Bose–Hubbard model on the stacked kagome lattice at fixed chemical potential: moment bootstrap

Each site of the infinite stacked kagome lattice (kagome layers directly above one another) holds any number of bosons, n = b†b. A site has 4 in-plane bonds and 2 interlayer bonds.
H = −Σ_in-plane (b_i†b_j + h.c.) − ½ Σ_interlayer (b_i†b_j + h.c.) + 20 Σ n_i(n_i − 1) − 2 Σ n_i.
Bound e, the lowest energy per site over all particle numbers.

Bounds and proved ranges are rounded outwards (lower ends down, upper ends up). Gaps come from the rounded bounds.

For a first lower bound, dropping (b_i − b_j)†(b_i − b_j) ≥ 0 from every bond leaves 20n(n − 1) − 7n on each site. For n = 0, 1, 2, … this convex function starts 0, −7, 26, 99, so e ≥ −7.

Trial states give the upper bounds −2.672 from a mean-field product with ⟨n⟩ = 0.71 and |⟨b⟩| = 0.55; −2.720 from a product of clusters of 3 sites.

The bootstrap works with the moments of a large periodic lattice's ground state, which stays a ground state when averaged over the space group, complex conjugation and the global phase. Let 1 be a neighbour of site 0 across an in-plane bond and 2 be a neighbour across an interlayer bond, and average over the choices. Then
e = −2⟨n⟩ + 20⟨b†²b²⟩ − 4⟨b₀†b₁⟩ − ⟨b₀†b₂⟩.
Minimizing this under constraints that the ground state obeys gives a lower bound. For any operators O, the matrix ⟨O†O′⟩ is positive (positivity), and ⟨[H, O]⟩ = 0 (stationarity). As no O can lower the energy, the matrix G(O, O′) = ½⟨O†[H, O′] + O′†[H, O]⟩ is positive too (stability). For example,
G(b, b) = 2⟨n⟩ − 40⟨b†²b²⟩ + 4⟨b₀†b₁⟩ + ⟨b₀†b₂⟩
G(b†, b†) = −2 + 78⟨n⟩ + 40⟨b†²b²⟩ − 4⟨b₀†b₁⟩ − ⟨b₀†b₂⟩
G(n, n) = 4⟨b₀†b₁⟩ + ⟨b₀†b₂⟩
G(b², b²) = −36⟨b†²b²⟩ − 80⟨b†³b³⟩ + 8⟨b₀†²b₀b₁⟩ + 2⟨b₀†²b₀b₂⟩
G(b†b², b†b²) = −38⟨b†²b²⟩ − 118⟨b†³b³⟩ − 40⟨b†⁴b⁴⟩ + 8⟨b₀†²b₀b₁⟩ + 2⟨b₀†²b₀b₂⟩ + 4⟨b₀†³b₀²b₁⟩ + ⟨b₀†³b₀²b₂⟩
G(b†², b†²) = 72 + 624⟨n⟩ + 516⟨b†²b²⟩ + 80⟨b†³b³⟩ − 16⟨b₀†b₁⟩ − 4⟨b₀†b₂⟩ − 8⟨b₀†²b₀b₁⟩ − 2⟨b₀†²b₀b₂⟩
G(b, b†b²) = −38⟨b†²b²⟩ − 40⟨b†³b³⟩ + 4⟨b₀†²b₀b₁⟩ + ⟨b₀†²b₀b₂⟩

The first rung is positivity for the operators 1, b₀², b₀³, and b, b† and n on site 0 and its 6 neighbours. Later rungs add stationarity and stability, which grow with the moments in use, and these groups of operators with their adjoints (not counting any that the first rung has):
hops (12 operators): b_i†b_j, n_j on bonds at site 0
far (36 operators): b within two steps
cubics (62 operators): b_i, n_i b_i, n_i b_j, b_i†b_j² on the hops' bonds
pairs (25 operators): b_i², b_i b_j there
quartics (37 operators): b_i†²b_i², b_i†²b_i b_j, n_i n_j there
integers: ⟨O†(n₀ − m)(n₀ − m − 1)O′⟩ is positive, for m = 0…3 and O of degree 2 or less
Each dual certificate is checked in interval arithmetic. Its residual is controlled by a priori bounds ⟨b†ᵏbᵏ⟩ ≤ 1.2, 0.21, 0.067, 0.023, … for k = 1, 2, …, which follow from G(bᵏ, bᵏ) ≥ 0.

Each row keeps the earlier constraints. Where there was a choice, the first column shows the gap that each candidate would leave, and the best was taken. Gaps to −2.720 are relative to the size of the best trial state's hopping energy, which is 1.58.
gap if added | added | moments | largest matrix | e ≥ | gap | seconds (other candidates excluded)
– | first rung | 15 | 8 | −7.001 | 271% | 0.03
– | stationarity and stability | 28 | 8 | −7.001 | 271% | 0.03
hops 99%, far 271%, cubics 24%, pairs 271%, quartics 271%, integers 268%* | cubics | 131 | 38 | −3.096 | 24% | 0.1
hops 24%, far 21%, pairs 23%, quartics 23%, integers 22% | far | 228 | 56 | −3.053 | 21% | 0.3
hops 21%, pairs 20%, quartics 20%, integers 18% | integers | 347 | 56 | −3.007 | 18% | 0.6
hops 18%, pairs 18%, quartics 17% | quartics | 419 | 56 | −2.995 | 17% | 0.8
hops 14%, pairs 17% | hops | 1500 | 57 | −2.940 | 14% | 12
– | pairs | 1500 | 57 | −2.939 | 14% | 11
The last rung has 132 stationarity equations. Its gap is 59% without stability, 18% without quartics, 18% without cubics, 17% without hops, 16% without far, 15% without integers and still 14% without stationarity or without pairs. An asterisk means that the solver stalled short of the optimum, and the entry is the best that was certified with those constraints or some of them.

Some optimal moments of the first and last rungs follow. They are uncertified, and quantities at an optimum use their unrounded values. Extremizing a moment on the last rung, with the energy held below the best trial state's, proves a range for it. A dash marks a first-rung moment that isn't in e, or a range that wasn't calculated.
moment | first rung | last rung | proved range
⟨n⟩ | 1.00 | 0.72 | 0.61 to 0.88
⟨b†²b²⟩ | 0.0000 | 0.0161 | 0.0096 to 0.0193
⟨b₀†b₁⟩ | 1.00 | 0.37 | 0.26 to 0.39
⟨b₀†b₂⟩ | 1.000 | 0.332 | –
⟨n₀n₁⟩ | – | 0.483 | –
⟨b†³b³⟩ | – | 0.0001 | –
At the last optimum, G(b, b†b²)² ≤ G(b, b) G(b†b², b†b²) reads 0.275² ≤ 2.62 × 0.0635. The density is strictly between 0 and 1, which excludes a Mott insulator of integer filling. Maximizing e under the same constraints, with no trial state, gives e ≤ −2.141. In all, −2.939 ≤ e ≤ −2.720. Fitted to the last rung's moments, the operator A ≈ b₀ + 6.73n₀b₀ − 0.41 Σ_in-plane b_j − 0.22 Σ_interlayer b_j + 0.065n₀ Σ_in-plane b_j + 0.067n₀ Σ_interlayer b_j − 0.33 Σ_in-plane n_j b_j − 0.099 Σ_interlayer n_j b_j has ⟨A†A⟩ = 0.0027 before rounding, against 0.72 for its first term alone, so its square is a nearly tight constraint.

With stationarity, stability, cubics, far and integers added, at other chemical potentials:
coefficient of Σ n | e ≥ | trial state's e | ⟨n⟩
−12 | −12.279 | −12.220 | 0.983 to 1.005
−22 | −22.285 | −22.220 | 0.995 to 1.011